Weighted clusters for the spin-1/2 XXZ model on the bilayer maple-leaf lattice, J = (1, 1, 1, 1), Δ = 3

Spins 1/2 sit on the infinite bilayer maple-leaf lattice. Its 2D cell has twelve sites (A1 to A12), and A10(0,−1) is A10 shifted by (0,−1) cells. Each cell's 36 bonds form four symmetry classes:
class 1, J₁ = 1: A1–A2, A1–A4, A2–A4, A3–A5, A3–A10, A5–A10, A6–A9, A6–A12, A7–A8, A7–A11, A8–A11, A9–A12 (in a layer, making triangles)
class 2, J₂ = 1: A1–A10(0,−1), A2–A5(1,0), A3–A4, A6–A11, A7–A9(−1,0), A8–A12(0,1) (in a layer, making dimers)
class 3, J₃ = 1: A1–A3(0,−1), A1–A5(1,0), A2–A3, A2–A10(1,0), A4–A5, A4–A10(0,−1), A6–A7, A6–A8(0,−1), A7–A12(−1,0), A8–A9(−1,0), A9–A11, A11–A12(0,1) (in a layer, making hexagons)
class 4, J₄ = 1: A1–A12, A2–A9, A3–A11, A4–A6, A5–A7, A8–A10 (rungs, making dimers)
H = Σ J (SˣᵢSˣⱼ + SʸᵢSʸⱼ + Δ SᶻᵢSᶻⱼ) counts each bond once, with Δ = 3 and ħ = 1. Bound the ground-state energy per site, e.

Bounds are rounded outwards (lower ones down, upper ones up). Gaps and percentages come from the printed numbers.

Let t₁, t₂, t₃, t₄ be the means of ⟨SˣSˣ + SʸSʸ⟩ over each class and z₁, z₂, z₃, z₄ those of ⟨SᶻSᶻ⟩ over each class. Then e = t₁ + 0.5 t₂ + t₃ + 0.5 t₄ + 3z₁ + 1.5 z₂ + 3z₃ + 1.5 z₄. One bond splits by its total Sᶻ, with levels −1.25, −0.25, 0.75. Term by term, e ≥ −3 × 1.25 = −3.7500.

Any state bounds e from above. These repeat a unit along the given cell vectors, perhaps with commuting or disjoint gates on top, so that interval arithmetic can evaluate them on the infinite lattice.
optimized unit | repeated by | e ≤
24 unentangled spins | (1,2) (1,0) | −1.25 + 10⁻⁶
24 spins with 72 commuting gates exp(−iθSᶻSᶻ), one a bond, in local axes | (1,2) (1,0) | −1.3272
one 16-site and one 8-site cluster | (1,2) (1,0) | −1.3085
one 16-site and one 8-site cluster joined by five 4-site gates | (1,2) (1,0) | −1.3217

For Anderson's cluster bound, spread one cell's total couplings, 12 for t₁, 6 for t₂, 12 for t₃, 6 for t₄, 36 for z₁, 18 for z₂, 36 for z₃ and 18 for z₄, over the matching terms in a cluster, to make an operator W. Averaged over its symmetry copies, ⟨W⟩ = 12e in the ground state, so e ≥ λ/12 for its lowest eigenvalue λ. The weights can be tuned, and other terms added with weights that cancel over equivalent places, since neither changes that average. These are six of 50 clusters tried with tuned weights, each the best trade-off of bound and simplicity in its size range, except V, picked as a weaker contrast:
I, a class-3 bond with four of its nine neighbours: A1, A3(0,−1), A10(0,−1), A11(0,−1), A12, A5(0,−1)
II, A1 with its six neighbours and one further site: A1, A5(1,0), A2, A4, A10(0,−1), A3(0,−1), A12, A11(0,−1)
III, A1 with its six neighbours and three further sites: A1, A5(1,0), A2, A4, A10(0,−1), A3(0,−1), A12, A7(1,0), A9, A11(0,−1)
IV, a square with eight of its twelve neighbours: A1, A2, A9, A12, A5(1,0), A7(1,0), A4, A6, A8(1,0), A10(1,0), A3, A11
V, a class-1 triangle with six of its nine neighbours and three further sites: A1, A2, A4, A3, A5(1,0), A10(0,−1), A6, A9, A12, A11, A7(1,0), A8(0,−1)
VI, a square with ten of its twelve neighbours: A1, A2, A9, A12, A5(1,0), A7(1,0), A4, A6, A8(1,0), A10(1,0), A3, A11, A3(0,−1), A11(0,−1)

The table has certified lower bounds on e, with the number of free weights in brackets. The gap is from a row's best bound to the best trial state's energy, relative to that energy's magnitude, 1.3272.
cluster | sites | bonds by class | equal weights | tuned weights | added pair terms | added four-site terms | gap | seconds
I | 6 | 3+1+2+2 | −2.0636 | −1.5227 (8) | −1.5205 (12) | −1.5205 (14) | 15% | 0.2
II | 8 | 4+2+4+2 | −1.7129 | −1.3888 (16) | −1.3774 (26) | not run | 3.8% | 0.6
III | 10 | 5+3+5+4 | −1.5923 | −1.3810 (26) | −1.3725 (56) | not run | 3.4% | 5
IV | 12 | 8+4+6+6 | −1.6353 | −1.3715 (22) | −1.3686 (38) | not run | 3.1% | 10
V | 12 | 6+6+6+6 | −1.5096 | −1.4959 (2) | none free | not run | 13% | 1
VI | 14 | 8+4+8+7 | −1.6242 | −1.3659 (26) | −1.3627 (56) | not run | 2.7% | 44
On VI, tuned weights close 87% of the gap from −1.6242 and added pair terms 1.1%. The 10 sites of III beat the 12 of V by 0.1234.

Number the sites of V from 1 to 12. Each row's terms share its weight evenly.
for | terms | equal weight | mean in a ground state of that W | tuned weight
t₁ | 1–2, 1–3, 2–3, 7–8, 7–9, 8–9 | 12 | −0.063 | 12
t₂ | 1–6, 2–5, 3–4, 7–10, 8–11, 9–12 | 6 | 0.011 | 6
t₃ | 1–5, 2–4, 3–6, 7–12, 8–10, 9–11 | 12 | −0.307 | 12
t₄ | 1–9, 2–8, 3–7 | 3 | −0.113 | 6
t₄ | 4–10, 5–11, 6–12 | 3 | −0.155 | 0
z₁ | 1–2, 1–3, 2–3, 7–8, 7–9, 8–9 | 36 | −0.071 | 36
z₂ | 1–6, 2–5, 3–4, 7–10, 8–11, 9–12 | 18 | 0.055 | 18
z₃ | 1–5, 2–4, 3–6, 7–12, 8–10, 9–11 | 36 | −0.228 | 36
z₄ | 1–9, 2–8, 3–7 | 9 | −0.170 | 25.7
z₄ | 4–10, 5–11, 6–12 | 9 | −0.182 | −7.7
Equal weights let t₄ be −0.155 on 4–10 but −0.113 on the equivalent 1–9. Tuning gives these two terms the weights 0 and 2.0, and both means become −0.111 in a mixture of the tuned W's lowest states. For total Sᶻ = 0, 1, 2, 3, 4, W's lowest levels are −17.9506, −17.2656, −16.5331, −14.5256, −4.6861, and no other sector goes below the least of them. With these rounded weights, interval Cholesky factorization proves W ≥ −17.9507, so e ≥ −1.4959.

The best lower bound is the table's entry for VI with added pair terms, whose certificate isn't printed. So −1.3627 ≤ e ≤ −1.3272, which is 0.0772 to 0.1127 below the unentangled state's −1.25. Diagonalizing 12 sites with periods (1,0) (0,1) gives an uncertified −0.9655, which the upper bound rules out for the infinite lattice.
uncertified mean | optimum of cluster VI | best trial state | difference × coefficient in e
t₁ | −0.0480 | −0.0348 | 0.0132
t₂ | −0.0204 | −0.0106 | 0.0049
t₃ | −0.1089 | −0.0624 | 0.0465
t₄ | −0.1325 | −0.0792 | 0.0267
z₁ | −0.0803 | −0.0798 | 0.0015
z₂ | 0.0544 | 0.0713 | 0.0254
z₃ | −0.2125 | −0.2327 | −0.0606
z₄ | −0.2218 | −0.2365 | −0.0221
The last column adds up to 0.0355, which is cluster VI's gap.

Retuning cluster IV, without added terms, at other values of Δ gives these bounds, beside some of its uncertified means:
Δ | e ≥ | z₁ | z₂ | z₃ | z₄
0 | −0.5446 | −0.03 | −0.001 | −0.06 | −0.08
1 | −0.7322 | −0.06 | −0.01 | −0.11 | −0.13
2 | −1.0200 | −0.08 | 0.02 | −0.17 | −0.19
4 | −1.7544 | −0.08 | 0.07 | −0.23 | −0.23
5 | −2.1516 | −0.08 | 0.07 | −0.24 | −0.24
7 | −2.9638 | −0.08 | 0.08 | −0.24 | −0.24
Used as a trial state at another Δ, the original ground state has energy e + (z₁ + 0.5 z₂ + z₃ + 0.5 z₄)(Δ − 3), which can't be below that row's bound. Since e ≤ −1.3272, Δ = 7 gives z₁ + 0.5 z₂ + z₃ + 0.5 z₄ ≥ (−2.9638 + 1.3272)/4 ≥ −0.410 and Δ = 2 gives z₁ + 0.5 z₂ + z₃ + 0.5 z₄ ≤ (−1.0200 + 1.3272)/(−1) ≤ −0.307.